BeC₃²¹⁺ as a kite: a two-sided bound from Temple's inequality, with the next level bounded by Sturmians

An electron moves around these fixed nuclei, with positions (x, y, z) in bohr:
  1: charge 4 at (0.306, 0, 0)
  2: charge 6 at (−0.126, 0, 0)
  3: charge 6 at (0.018, 0.144, 0)
  4: charge 6 at (0.018, −0.144, 0)
E is the ground-state energy. In atomic units, without the constant repulsion between the nuclei, H = −∇²/2 + V, where V is the sum over the nuclei of −(charge)/(distance from the nucleus). Write Δ for ∇².
A variational calculation with many Gaussians gives E ≈ −89.02 (computed). It guides the search, but the proof does not rely on it. The task is to bound E from both sides, without a basis set. Proved bounds are rounded outwards at each step, and the window comes from the printed bounds.

Let E₁ be the next level among states that are even in y and z, as the lowest one is. On these states (H − E)(H − E₁) ≥ 0, as no level lies between. For a trial state with mean ⟨H⟩ < E₁ and variance σ² = ⟨H²⟩ − ⟨H⟩², that gives
  ⟨H⟩ − σ²/(E₁ − ⟨H⟩) ≤ E ≤ ⟨H⟩ (Temple's inequality).
E₁ may be replaced by a proved lower bound that is still above ⟨H⟩, but not by a variational estimate, which is too high. So first bound E₁ from below.

Let T = (k² − ∇²)/2. By the Birman–Schwinger principle, H has as many levels below −k²/2 as −kT⁻¹V has eigenvalues above k. For one nucleus of charge Z, that operator's eigenvalues are Z/n, and its eigenfunctions are the Sturmians of shell n, which are hydrogen-like orbitals that all have the exponent k. Keep the shells n ≤ N on each nucleus, and raise its other eigenvalues to Z/(N + 1). In the inner product ⟨f|T|g⟩, that gives
  −kT⁻¹V ≤ C + F,
where the number C is the sum of Z/(N + 1) over the nuclei, and F is the sum of Z(1/n − 1/(N + 1)) times the projection on each shell that is kept. F has finite rank, so its eigenvalues are those of a small matrix of the Sturmians' overlaps. These are polynomials times exponentials, such as (1 + kR) exp(−kR) for two 1s Sturmians a distance R apart. If C plus F's second largest eigenvalue on these states is at most k, then E₁ ≥ −k²/2. Each step tries one more shell on each group of nuclei, up to N = 3, and keeps the best if it gains enough. Here are the smallest such k, rounded up, as shells are added, where N is listed for the groups of nuclei {1}, {2} and {3, 4}:
  N | size of the matrix | C | k | F's two largest eigenvalues | −k²/2, rounded down
  1, 1, 1 | 3 | 11.000 | 13.2 | 4.261, 2.168 | −88
  2, 1, 1 | 5 | 10.333 | 13 | 4.395, 2.657 | −85
  1, 2, 1 | 5 | 10.000 | 12.8 | 5.172, 2.798 | −82
  1, 1, 2 | 6 | 9.000 | 11.8 | 6.024, 2.749 | −70 (kept)
  2, 1, 2 | 8 | 8.333 | 11.5 | 6.309, 3.105 | −67
  1, 2, 2 | 8 | 8.000 | 11.4 | 7.061, 3.352 | −65 (kept)
  1, 1, 3 | 12 | 8.000 | 11.6 | 7.003, 3.497 | −68
  2, 2, 2 | 10 | 7.333 | 11 | 7.414, 3.589 | −61 (kept)
  1, 3, 2 | 12 | 7.500 | 11.3 | 7.578, 3.792 | −64
  1, 2, 3 | 14 | 7.000 | 11.1 | 8.109, 4.082 | −62
  3, 2, 2 | 14 | 7.000 | 10.8 | 7.744, 3.770 | −59 (kept)
  2, 3, 2 | 14 | 6.833 | 10.9 | 7.940, 4.026 | −60
  2, 2, 3 | 16 | 6.333 | 10.8 | 8.444, 4.387 | −59
  3, 3, 2 | 18 | 6.500 | 10.7 | 8.275, 4.189 | −58
  3, 2, 3 | 20 | 6.000 | 10.6 | 8.787, 4.589 | −57 (kept)
One more step, not shown, raises the bound by less than 5% of its distance from the computed E, so it is not kept. At k = 10.6, the condition was verified in interval arithmetic, which proves E₁ ≥ −57.

Terms that are alike share a coefficient, and are written as sums:
  Σ is over all the nuclei
  Σ_B is over nucleus 2
  Σ_C is over nuclei 3 and 4
  Σ_K is over the pairs (2, 3) and (2, 4), 0.20 apart
  Σ_L is over the pairs (1, 3) and (1, 4), 0.32 apart
  Σ_M is over the pair (3, 4), 0.29 apart
  Σ_N is over the pair (1, 2), 0.43 apart
  Σ_T is over the triple (2, 3, 4)
  Σ_U is over the triples (1, 2, 3) and (1, 2, 4)
Inside a sum, a, b and d are the electron's distances from the first, second and third nucleus. So |∇a| = 1 and Δa = 2/a, and c = ∇a·∇b is the cosine of the angle between the directions to the two nuclei. Also r² = x² + y² + z².

Now take ψ = P, with P a combination of Slater-like functions, so that Hψ = VP − ΔP/2. The variance is the mean square of Hψ/ψ − ⟨H⟩, the deviation of the local energy. The tables of regions show where that is large, but do not steer the search. Each round scans a fixed list of functions, with exponents and constants sized from the variational calculation, skipping any that are nearly combinations of those in use. Of the candidates that do not raise ⟨H⟩ too far, it keeps the one that gives the least σ². The others shown are sampled afterwards, favouring a low σ² or ⟨H⟩ but leaving out near-ties with the one kept. These rounds are only computed, and the last state is then treated rigorously.

Using the computed E, draw an exponent at random near 0.9√(−2E), and round it. Start with equal orbitals on all the nuclei, P = Σ(exp(−13a)).
Then ⟨H⟩ ≈ −76.0 and σ² ≈ 5400. Temple's correction is about 5400/19 ≈ 280.

Round 1. The variance comes from these regions:
  region | probability | share of σ² | mean deviation there
  within 0.1 of nucleus 1 | 8% | 43% | 100
  within 0.1 of nucleus 2 | 13% | 14% | 11
  within 0.1 of nucleus 3 or 4 | 23% | 33% | 23
  in between | 55% | 10% | −27
  over 0.3 from every nucleus | 1% | under 0.5% | −23
Some of the candidates have these Laplacians:
  f = Σ_B(exp(−13a)), Δf = Σ_B((169 − 26/a) exp(−13a)).
  f = Σ_K(exp(−13b)/(0.5 + a)), Δf = Σ_K((−26/(b(0.5 + a)) + 169/(0.5 + a) − 2/(a(0.5 + a)²) + 26c/(0.5 + a)² + 2/(0.5 + a)³) exp(−13b)).
  f = Σ_N((a + b) exp(−6.5a − 6.5b)), Δf = Σ_N((2/a − 13(a + b)/a + 2/b − 13(a + b)/b − 26(1 + c) + 84.5(1 + c)(a + b)) exp(−6.5a − 6.5b)).
With the coefficients that minimize σ² for each of the 90 candidates, the results include:
  function | its coefficient | ⟨H⟩ | σ²
  Σ_B(exp(−13a)) | 0.86 | −78.03 | 4950
  Σ_M(exp(−13b)/(0.2 + a) + exp(−13a)/(0.2 + b)) | 0.40 | −78.64 | 4830
  Σ_T((a + b + d) exp(−4.4a − 4.4b − 4.4d)) | 34 | −87.88 | 188
  Σ_U(exp(−4.4a − 4.4b − 4.4d)) | 27 | −85.28 | 252
  Σ_K(exp(−13b)/(0.5 + a)) | 0.43 | −77.92 | 5030
  Σ_N((a + b) exp(−6.5a − 6.5b)) | 86 | −81.40 | 457
Keep Σ_T((a + b + d) exp(−4.4a − 4.4b − 4.4d)). Rounded, P = Σ(exp(−13a)) + 30 Σ_T((a + b + d) exp(−4.4a − 4.4b − 4.4d)).
Then ⟨H⟩ ≈ −87.9 and σ² ≈ 190. Temple's correction is about 190/31 ≈ 6.1.

Round 2. The variance comes from these regions:
  region | probability | share of σ² | mean deviation there
  within 0.1 of nucleus 1 | 1% | 47% | 43
  within 0.1 of nucleus 2 | 11% | 22% | −14
  within 0.1 of nucleus 3 or 4 | 17% | 9% | −8
  in between | 68% | 20% | 3
  over 0.3 from every nucleus | 3% | 2% | 9
Some of the candidates have these Laplacians:
  f = Σ_M(ab exp(−10a − 10b)), Δf = Σ_M((2a/b + 2b/a − 20a(2 + c) − 20b(2 + c) + 2c + 200ab(1 + c)) exp(−10a − 10b)).
  f = Σ_L((a + b) exp(−6.5a − 6.5b)), Δf = Σ_L((2/a − 13(a + b)/a + 2/b − 13(a + b)/b − 26(1 + c) + 84.5(1 + c)(a + b)) exp(−6.5a − 6.5b)).
  f = Σ_B(a² exp(−40a)), Δf = Σ_B((6 − 240a + 1600a²) exp(−40a)).
  f = Σ_K(exp(−10a − 10b)), Δf = Σ_K((−20/a − 20/b + 200 + 200c) exp(−10a − 10b)).
  f = Σ_L(exp(−6.5a − 13b)), Δf = Σ_L((−13/a − 26/b + 211.25 + 169c) exp(−6.5a − 13b)).
  f = Σ_K(exp(−6.5a − 6.5b)/(a + b)), Δf = Σ_K((−13/(a(a + b)) − 13/(b(a + b)) + 84.5(1 + c)/(a + b) − 2/(a(a + b)²) − 2/(b(a + b)²) + 26(1 + c)/(a + b)² + 4(1 + c)/(a + b)³) exp(−6.5a − 6.5b)).
With the coefficients that minimize σ² for each of the 89 candidates, the results include:
  function | its coefficient | ⟨H⟩ | σ²
  Σ_M(ab exp(−10a − 10b)) | −140 | −87.79 | 184
  Σ_L((a + b) exp(−6.5a − 6.5b)) | no gain (meaning under about 1%)
  Σ_B(a² exp(−40a)) | no gain
  Σ_K(exp(−10a − 10b)) | 11 | −88.64 | 55.8
  Σ_L(exp(−6.5a − 13b)) | 3.7 | −87.98 | 172
  Σ_K(exp(−6.5a − 6.5b)/(a + b)) | 0.88 | −88.55 | 69.9
Keep Σ_K(exp(−10a − 10b)). Rounded, P = Σ(exp(−13a)) + 60 Σ_T((a + b + d) exp(−4.4a − 4.4b − 4.4d)) + 10 Σ_K(exp(−10a − 10b)).
Then ⟨H⟩ ≈ −88.6 and σ² ≈ 56. Temple's correction is about 56/32 ≈ 1.8.

Round 3. The variance comes from these regions:
  region | probability | share of σ² | mean deviation there
  within 0.1 of nucleus 1 | 1% | 23% | 15
  within 0.1 of nucleus 2 | 14% | 11% | −2
  within 0.1 of nucleus 3 or 4 | 17% | 30% | −4
  in between | 65% | 32% | 1
  over 0.3 from every nucleus | 3% | 4% | 8
Some of the candidates have these Laplacians:
  f = Σ_L(exp(−2.6a − 10.4b)), Δf = Σ_L((−5.2/a − 20.8/b + 6.76(17 + 8c)) exp(−2.6a − 10.4b)).
  f = Σ_L((a − b) exp(−13a)), Δf = Σ_L((2/a − 2/b − 52 + 26b/a + 169a − 169b + 26c) exp(−13a)).
  f = Σ_K(a² exp(−13b)), Δf = Σ_K((6 − 26a²/b + 169a² − 52ac) exp(−13b)).
  f = Σ_N(b exp(−13a)), Δf = Σ_N((2/b − 26b/a + 169b − 26c) exp(−13a)).
  f = Σ_K(exp(−20a − 20b)), Δf = Σ_K((−40/a − 40/b + 800 + 800c) exp(−20a − 20b)).
With the coefficients that minimize σ² for each of the 88 candidates, the results include:
  function | its coefficient | ⟨H⟩ | σ²
  Σ_K(exp(−6.5a − 6.5b)/(a + b)) | −1.1 | −88.68 | 50.2
  Σ_L(exp(−2.6a − 10.4b)) | 4.2 | −88.83 | 35.0
  Σ_L((a − b) exp(−13a)) | 1.0 | −88.72 | 28.8
  Σ_K(a² exp(−13b)) | 20 | −88.68 | 41.6
  Σ_N(b exp(−13a)) | −1.8 | −88.68 | 30.1
  Σ_B(exp(−13a)) | 0.37 | −88.61 | 54.3
  Σ_K(exp(−20a − 20b)) | −16 | −88.67 | 49.9
Keep Σ_L((a − b) exp(−13a)). Rounded, P = Σ(exp(−13a)) + 35 Σ_T((a + b + d) exp(−4.4a − 4.4b − 4.4d)) + 5 Σ_K(exp(−10a − 10b)) + Σ_L((a − b) exp(−13a)).
Then ⟨H⟩ ≈ −88.74 and σ² ≈ 29. Temple's correction is about 29/32 ≈ 0.91.

Round 4. The variance comes from these regions:
  region | probability | share of σ² | mean deviation there
  within 0.1 of nucleus 1 | 1% | under 0.5% | 2
  within 0.1 of nucleus 2 | 14% | 12% | −2.1
  within 0.1 of nucleus 3 or 4 | 18% | 28% | −2
  in between | 65% | 54% | 0.8
  over 0.3 from every nucleus | 2% | 6% | 8
Some of the candidates have these Laplacians:
  f = Σ_M(b² exp(−13a) + a² exp(−13b)), Δf = Σ_M((6 − 26b²/a + 169b² − 52bc) exp(−13a) + (6 − 26a²/b + 169a² − 52ac) exp(−13b)).
  f = exp(−20√(0.03 + r²)), Δf = (400r²/(0.03 + r²) + 20r²/((0.03 + r²)√(0.03 + r²)) − 60/√(0.03 + r²)) exp(−20√(0.03 + r²)).
  f = exp(−20√(0.1 + r²)), Δf = (400r²/(0.1 + r²) + 20r²/((0.1 + r²)√(0.1 + r²)) − 60/√(0.1 + r²)) exp(−20√(0.1 + r²)).
  f = Σ_K(exp(−13a)/(0.2 + b)), Δf = Σ_K((−26/(a(0.2 + b)) + 169/(0.2 + b) − 2/(b(0.2 + b)²) + 26c/(0.2 + b)² + 2/(0.2 + b)³) exp(−13a)).
With the coefficients that minimize σ² for each of the 87 candidates, the results include:
  function | its coefficient | ⟨H⟩ | σ²
  Σ_M(b² exp(−13a) + a² exp(−13b)) | −1.8 | −88.74 | 27.3
  exp(−20√(0.03 + r²)) | 13 | −88.89 | 16.2
  exp(−20√(0.1 + r²)) | 370 | −88.93 | 15.1
  Σ_K(exp(−13a)/(0.2 + b)) | no gain
Keep exp(−20√(0.1 + r²)). Rounded, P = Σ(exp(−13a)) + 20 Σ_T((a + b + d) exp(−4.4a − 4.4b − 4.4d)) + 3 Σ_K(exp(−10a − 10b)) + Σ_L((a − b) exp(−13a)) + 400 exp(−20√(0.1 + r²)).
Then ⟨H⟩ ≈ −88.93 and σ² ≈ 15. Temple's correction is about 15/32 ≈ 0.47.

Round 5. The variance comes from these regions:
  region | probability | share of σ² | mean deviation there
  within 0.1 of nucleus 1 | 1% | 4% | 7
  within 0.1 of nucleus 2 | 14% | 17% | −3.0
  within 0.1 of nucleus 3 or 4 | 18% | 34% | −2
  in between | 65% | 44% | 1.2
  over 0.3 from every nucleus | 2% | 1% | 2.4
Some of the candidates have these Laplacians:
  f = z² exp(−13√(0.03 + r²))/(0.03 + r²), Δf = (2/(0.03 + r²) − 91z²/((0.03 + r²)√(0.03 + r²)) − 14z²/(0.03 + r²)² + 169r²z²/(0.03 + r²)² + 65r²z²/((0.03 + r²)²√(0.03 + r²)) + 8r²z²/(0.03 + r²)³) exp(−13√(0.03 + r²)).
  f = Σ_N(exp(−10.4a − 2.6b)), Δf = Σ_N((−20.8/a − 5.2/b + 6.76(17 + 8c)) exp(−10.4a − 2.6b)).
  f = exp(−13√(0.03 + r²)), Δf = (169r²/(0.03 + r²) + 13r²/((0.03 + r²)√(0.03 + r²)) − 39/√(0.03 + r²)) exp(−13√(0.03 + r²)).
  f = Σ_C(exp(−40a)), Δf = Σ_C((1600 − 80/a) exp(−40a)).
  f = Σ_C(a exp(−40a)), Δf = Σ_C((2/a − 160 + 1600a) exp(−40a)).
With the coefficients that minimize σ² for each of the 86 candidates, the results include:
  function | its coefficient | ⟨H⟩ | σ²
  z² exp(−13√(0.03 + r²))/(0.03 + r²) | −4.4 | −88.98 | 9.37
  Σ_N(exp(−10.4a − 2.6b)) | no gain
  exp(−13√(0.03 + r²)) | no gain
  Σ_C(exp(−40a)) | −0.068 | −88.96 | 11.5
  Σ_C(a exp(−40a)) | 2.0 | −88.95 | 12.8
Keep z² exp(−13√(0.03 + r²))/(0.03 + r²). Rounded, P = Σ(exp(−13a)) + 21 Σ_T((a + b + d) exp(−4.4a − 4.4b − 4.4d)) + 2.7 Σ_K(exp(−10a − 10b)) + Σ_L((a − b) exp(−13a)) + 370 exp(−20√(0.1 + r²)) − 4.4z² exp(−13√(0.03 + r²))/(0.03 + r²).
Then ⟨H⟩ ≈ −88.97 and σ² ≈ 9.6. Temple's correction is about 9.6/32 ≈ 0.30.
One more round still finds a gain, but only five rounds were planned, so stop here.

For the last state kept, integration with interval arithmetic on boxes, with separate bounds at the nuclei and far away, gives −88.996 ≤ ⟨H⟩ ≤ −88.950 and σ² ≤ 9.75. Temple's correction is at most 9.75/31.9 ≤ 0.306, which proves −89.302 ≤ E ≤ −88.950, a window of 0.35.